The vertical singlet–triplet gap of BeAl⁺, by partitioning

BeAl⁺ has a bond of 2.84 Å, with z pointing from Be to Al. Ĥ is the Coulomb Hamiltonian of 4 electrons in all 16 6-31G orbitals outside a frozen core of 12 electrons, where Hartree–Fock (RHF) fills 5σ² 6σ². Its rounded integrals define a finite-basis problem, not the continuum one. Energies are in mEh, with totals counted from E(RHF) = −256.232 Eh. The Fock levels are 5σ −640 (77% on Al), 6σ −485 (61% on Be), 7σ −173, 2π −173, 3π −87 (82% on Be), 8σ −25, 9σ 55, 4π 133, 10σ 141, 11σ 265, 5π 280 and 12σ 399. Percentages are uncertified weights of orbitals on atoms and, below, of vectors in excitations i → a of the RHF determinant (only the largest are listed).

Bound G = E(triplet) − E(singlet) between the lowest states of each spin in these orbitals (labels in C₂v), from growing sets of perturbatively selected configurations. Bounds are rounded outwards. Widths are taken from the printed bounds; other table entries, intermediate steps and diagnostics use unrounded values.

As an exception, the bounds on G come from the printed bounds on the two energies. In the tables, the Ritz bound U is rounded up.

Each set starts from the heaviest configuration in its spin's lowest state, as found by an untimed diagonalization. The kept configurations give a Ritz bound U, with residual r. Replacing Ĥ's block among the others by anything smaller gives a lower bound, as a small Schur complement. Two choices are a flat floor q, and a scaled diagonal U + κ(D − U), with D each configuration's mean energy. The best q and κ are found from that whole block, and proved by Cholesky factorizations. For small r, the scaled bound is usually about U − e₂/κ, where e₂ = Σr²/(D − U) is the second-order correction.

The singlet (1568 ¹A₁ states) starts from RHF's occupations. Its largest second-order terms are 11.6 (6σ² → 7σ²), 9.29 (6σ² → 3π²) and 8.83 (5σ 6σ → 2π 3π). With a residual norm of 212.43 and q = 89, the flat bound is 44.50 − √(44.50² + 212.43²) ≈ −172.6.
kept | ms | U | ‖r‖ | q | flat bound | e₂ | κ | scaled bound | state that limits κ
1 | 1300 | 0 | 212 | 89 | −172.6 | 75.1 | 0.30 | −136.1 | 23% 6σ² → 7σ²
6 | 1400 | −22.5 | 190 | 93 | −164.4 | 48.8 | 0.35 | −121.9 | 43% 6σ → 7σ
28 | 1200 | −52.6 | 142 | 107 | −140.9 | 21.8 | 0.45 | −98.1 | 48% 6σ → 7σ
99 | 1100 | −71.7 | 79.9 | 315 | −90.1 | 5.23 | 0.58 | −81.5 | 14% 5σ 6σ² → 7σ 2π 3π
283 | 1200 | −76.4 | 43.1 | 333 | −81.5 | 1.25 | 0.65 | −78.5 | 18% 5σ 6σ² → 2π 3π 8σ
706 | 2200 | −77.66 | 14.2 | 727 | −77.93 | 0.116 | 0.74 | −77.83 | 13% 5σ² 6σ → 3π² 11σ
With 283 kept, the scaled bound is 0.72 under the uncertified −77.783, and the flat one 3.7. Plain U − e₂ is no bound: with 1 kept it gives −75.1, above that −77.783.

The triplet (1892 ³A₁ states) starts from 6σ → 7σ, at U = ε(7σ) − ε(6σ) − J = −173.2 + 484.5 − 249.9 ≈ 61.4, with J their Coulomb integral. Its largest second-order terms are 7.56 (5σ² 6σ → 7σ 2π²), 5.76 (5σ 6σ → 7σ²) and 5.01 (5σ → 8σ). With a residual norm of 186.43 and q = 114, the flat bound is 87.72 − √(26.28² + 186.43²) ≈ −100.6.
kept | ms | U | ‖r‖ | q | flat bound | e₂ | κ | scaled bound | state that limits κ
1 | 2200 | 61.5 | 186 | 114 | −100.6 | 63.6 | 0.20 | −73.5 | 49% 5σ → 7σ
7 | 2100 | 39.3 | 164 | 167 | −74.2 | 37.6 | 0.36 | −40.1 | 36% 6σ² → 2π 3π
29 | 2500 | 19.8 | 127 | 168 | −56.6 | 18.9 | 0.39 | −24.1 | 35% 6σ² → 2π 3π
112 | 4000 | 4.0 | 67.3 | 249 | −17.3 | 4.29 | 0.53 | −4.9 | 29% 5σ 6σ → 2π 3π
331 | 3300 | −0.1 | 32.6 | 482 | −2.6 | 0.821 | 0.66 | −1.5 | 17% 6σ² → 3π 4π
853 | 5200 | −0.994 | 8.11 | 559 | −1.120 | 0.0412 | 0.73 | −1.054 | 12% 5σ² → 2π 3π
With 331 kept, the scaled bound is 0.46 under the uncertified −1.037, and the flat one 1.6. Plain U − e₂ is no bound: with 7 kept it gives 1.7, above that −1.037. Ignoring the signs outside the kept 331, as Gershgorin's discs do, would cut κ from 0.66 to −0.03.

Factorizations show that no other symmetry of either spin in this space falls below its bound. Row by row, with the better lower bound, G lies in [−73.5, 197.6], [−17.6, 161.2], [28.5, 117.9], [66.8, 85.5], [74.9, 78.4] and [76.606, 76.836]. The last is [2.0845, 2.0909] eV, with a width of 0.30% of the uncertified |G| = 76.75 mEh. In this space the singlet is lower, as row 3 is the first to show.

Varying Be–Al, with new orbitals and about 45% kept:
Be–Al | singlet | energy | triplet | energy | G
2.50 Å | ¹A₁, 84% RHF's occupations | [−69.42, −69.15] | ³A₁, 89% 6σ → 7σ | [−1.162, −1.077] | [67.988, 68.343]
2.84 Å | ¹A₁, 85% RHF's occupations | [−77.83, −77.66] | ³A₁, 87% 6σ → 7σ | [−1.054, −0.994] | [76.606, 76.836]
3.30 Å | ¹A₁, 85% RHF's occupations | [−79.17, −79.05] | ³A₁, 77% 6σ → 7σ | [4.639, 4.679] | [83.689, 83.849]
3.80 Å | ¹A₁, 85% RHF's occupations | [−77.319, −77.233] | ³A₁, 58% 6σ → 7σ | [10.539, 10.563] | [87.772, 87.882]
4.50 Å | ¹A₁, 85% RHF's occupations | [−74.270, −74.216] | ³A₁, 54% 6σ → 8σ | [18.533, 18.548] | [92.749, 92.818]

So G rises at each step from 2.50 Å to 4.50 Å.